A wire network of four cells at flux 1/5 per square

· 1 2 · · ·
· 2 2 2 3 ·
2 2 2 2 2 4
2 · · · · ·

Equal digits mark the unit squares of one cell, and thin wires follow the cells' outlines. With f = 1/5 flux quanta per square, bound the lowest eigenvalue λ of (−i d/ds − a)², where a is the vector potential along a wire and junctions are Kirchhoff. In a superconductor, λ sets the Little–Parks shift of Tc.

Bounds are rounded outwards (lower ones down, upper ones up). Percentages come from the printed bounds.

From the picture's lower left corner, the junctions are at A(2, 4), B(1, 3), C(4, 3), D(5, 2), E(5, 1). A ring of length P whose flux is δ from an integer costs at least (2πδ/P)². Share out each wire's kinetic energy among rings:

cells enclosed | wires | P | flux | level | share | share×level ≥
1 | AB AB′ | 4 | 1/5 | π²/100 | 1/4 | 0.0246
3 | CD CD′ | 4 | 1/5 | π²/100 | 1/4 | 0.0246
4 | DE DE′ | 4 | 1/5 | π²/100 | 1/4 | 0.0246
1, 2, 3 | AB′ AC BE CD DE | 18 | 12/5 | 4π²/2025 | 1/2 | 0.0097
1, 2, 4 | AB′ AC BE CD′ DE′ | 20 | 12/5 | π²/625 | 1/4 | 0.0039
2, 3, 4 | AB AC BE CD DE′ | 20 | 12/5 | π²/625 | 1/4 | 0.0039

No wire's shares may exceed 1 in all, and each wire collects share×level from every ring through it. The phase θ is for later.

wire | cells beside it | ℓ | θ = 2πf∫x dy | share used | cost per probability
AB | 1, 2 | 2 | −4π/5 | 1/2 | 0.0246 + 0.0039 = 0.0285
AB′ | 1 | 2 | −2π/5 | 1 | 0.0246 + 0.0097 + 0.0039 = 0.0382
AC | 2 | 3 | −6π/5 | 1 | 0.0097 + 0.0039 + 0.0039 = 0.0175
BE | 2 | 10 | 0 | 1 | 0.0097 + 0.0039 + 0.0039 = 0.0175
CD | 3 | 2 | −2π | 1 | 0.0246 + 0.0097 + 0.0039 = 0.0382
CD′ | 2, 3 | 2 | −8π/5 | 1/2 | 0.0246 + 0.0039 = 0.0285
DE | 2, 4 | 1 | −2π | 3/4 | 0.0246 + 0.0097 = 0.0343
DE′ | 4 | 3 | −12π/5 | 3/4 | 0.0246 + 0.0039 + 0.0039 = 0.0324

The cheapest wire bounds the whole, so λ ≥ 0.0175, set by AC and BE. From above, London's trial state has constant modulus. If its phase winds (0, 2, 0, 0) times around the cells, its loop currents 2πj obey Kirchhoff's equations, with lengths as resistances and winding − flux as the source:

4j₁ − 2j₂ = −1/5
−2j₁ + 18j₂ − 2j₃ − j₄ = 2 − 2
−2j₂ + 4j₃ = −1/5
−j₂ + 4j₄ = −1/5

Thus j ≈ (−0.05794, −0.01587, −0.05794, −0.05397), and Σj×(right side) ≈ 0.03397. Times 4π², over the total length 25, this gives λ ≤ 0.05365. The windings (0, 3, 0, 0) give the next-lowest value, 0.1038.

Solving on each wire gives an exact count. The levels below k² number Σ⌊kℓ/π⌋ plus the negative pivots of the Hermitian matrix with diagonal Σ cot kℓ and off-diagonals −Σexp(iθ)/sin kℓ.

Here every kℓ is below π, so only the pivots count.

k | pivots, A to E | count
0.2037 | 6.06, 1.38, 4.56, 7.25, 0.0056 | 0
0.2038 | 6.06, 1.38, 4.56, 7.24, −0.0032 | 1

The count gives 0.041493 ≤ λ ≤ 0.041535. The rings reach 42% of that upper bound, and London's exceeds it by 29%.

The three methods at this and other fields:

flux f | rings' bound, best shares | λ | London's bound | windings
1/20 | 0.0129 | 0.0211 to 0.0212 | 0.0222 | (0, 1, 0, 0)
1/10 | 0.00653 | 0.0127 to 0.0128 | 0.0135 | (0, 1, 0, 0)
1/5 | 0.0183 | 0.041493 to 0.041535 | 0.0537 | (0, 2, 0, 0)
3/10 | 0.0189 | 0.0598 to 0.0599 | 0.121 | (0, 3, 0, 0)
2/5 | 0.0193 | 0.0665 to 0.0666 | 0.215 | (0, 4, 0, 0)
1/2 | 0.0301 | 0.0684 to 0.0685 | 0.298 | (0, 5, 1, 0)